A conformal image of the disc, of degree 9 and with twofold symmetry

The region is the image of |z| < 1 under f = z + z³/3 + z⁵/10 + z⁷/14 + z⁹/18. Bound the lowest eigenvalue λ of the continuum −∇² with a hard wall.

Bounds are rounded outwards (lower ones down, upper ones up). Gaps and percentages come from the printed bounds.

Here f′ = 1 + z² + z⁴/2 + z⁶/2 + z⁸/2. As (1 − z²)f′ = 1 − z⁴/2 − z¹⁰/2 has a positive real part, f is close-to-convex and so one-to-one (Kaplan). Pulled back to the disc, with z = r exp(iθ), the problem is −∇²ψ = λ|f′|²ψ. The area is π(1 + 1/3 + 1/20 + 1/28 + 1/36) ≤ 1.44683π, so with j = 2.4048255…, Faber–Krahn gives λ ≥ j²/1.44683 ≥ 3.997. The trial state 1 − r² gives λ ≤ 1/(1/6 + 1/60 + 1/840 + 1/2016 + 1/3960) ≤ 5.398. The torsion function solves −∇²w₁ = |f′|² term by term:

source | term of w₁ | ∫source×w₁/π
1 | (1 − r²)/4 | 0.149727
r⁴ | (1 − r⁶)/36 | 0.026474
r⁸/4 | (1 − r¹⁰)/400 | 0.002729
r¹²/4 | (1 − r¹⁴)/784 | 0.001489
r¹⁶/4 | (1 − r¹⁸)/1296 | 0.000938
2r² × cos 2θ | (r² − r⁴)/6 × cos 2θ | 0.017874
r⁶ × cos 2θ | (r² − r⁸)/60 × cos 2θ | 0.003697
r¹⁰/2 × cos 2θ | (r² − r¹²)/280 × cos 2θ | 0.001011
r¹⁴/2 × cos 2θ | (r² − r¹⁶)/504 × cos 2θ | 0.000638
r⁴ × cos 4θ | (r⁴ − r⁶)/20 × cos 4θ | 0.001419
r⁸ × cos 4θ | (r⁴ − r¹⁰)/84 × cos 4θ | 0.000784
r¹²/2 × cos 4θ | (r⁴ − r¹⁴)/360 × cos 4θ | 0.000249
r⁶ × cos 6θ | (r⁶ − r⁸)/28 × cos 6θ | 0.000517
r¹⁰ × cos 6θ | (r⁶ − r¹²)/108 × cos 6θ | 0.000327
r⁸ × cos 8θ | (r⁸ − r¹⁰)/36 × cos 8θ | 1/6480

The last column adds up to m₁ ≤ 0.20803. The disc with the same torsional rigidity πm₁ has a lower level (Kohler-Jobin), so λ ≥ j²/√(8m₁) ≥ 4.4829. Iterate −∇²wₙ₊₁ = |f′|²wₙ exactly, with mₙ = ∫|f′|²wₙ/π and m₀ = area/π. Then wₙ has the energy m₂ₙ₋₁/m₂ₙ, an upper bound, and the variance m₂ₙ₋₂/m₂ₙ − (m₂ₙ₋₁/m₂ₙ)². From below, Payne–Rayner's (∫ψ)² ≥ (4π/λ)∫ψ² gives λ²ⁿ⁺¹ ≥ 4/m₂ₙ, and Temple can use λ₂ ≥ 7.99, twice Faber–Krahn's bound (Krahn–Szegő).

n | m₂ₙ₋₁ | m₂ₙ | variance | Payne–Rayner | Temple | upper | Temple's gap/upper | time so far
1 | 0.2080285 | 0.03976995 | 9.019 | 4.6505 | 1.962 | 5.231 | 62% | 4 ms
2 | 0.007868465 | 0.001568530 | 0.19 | 4.8007 | 4.952 | 5.0165 | 1.3% | 30 ms
3 | 0.0003133446 | 6.263958×10⁻⁵ | 0.0171 | 4.8580 | 4.9966 | 5.0024 | 0.12% | 90 ms

The best mixtures of the first two, three and four iterates put λ in [4.969, 5.007], [4.99980, 5.00062] and [5.000569, 5.000572]. Against the last upper bound, Faber–Krahn is 20% too low, and Kohler-Jobin 10%.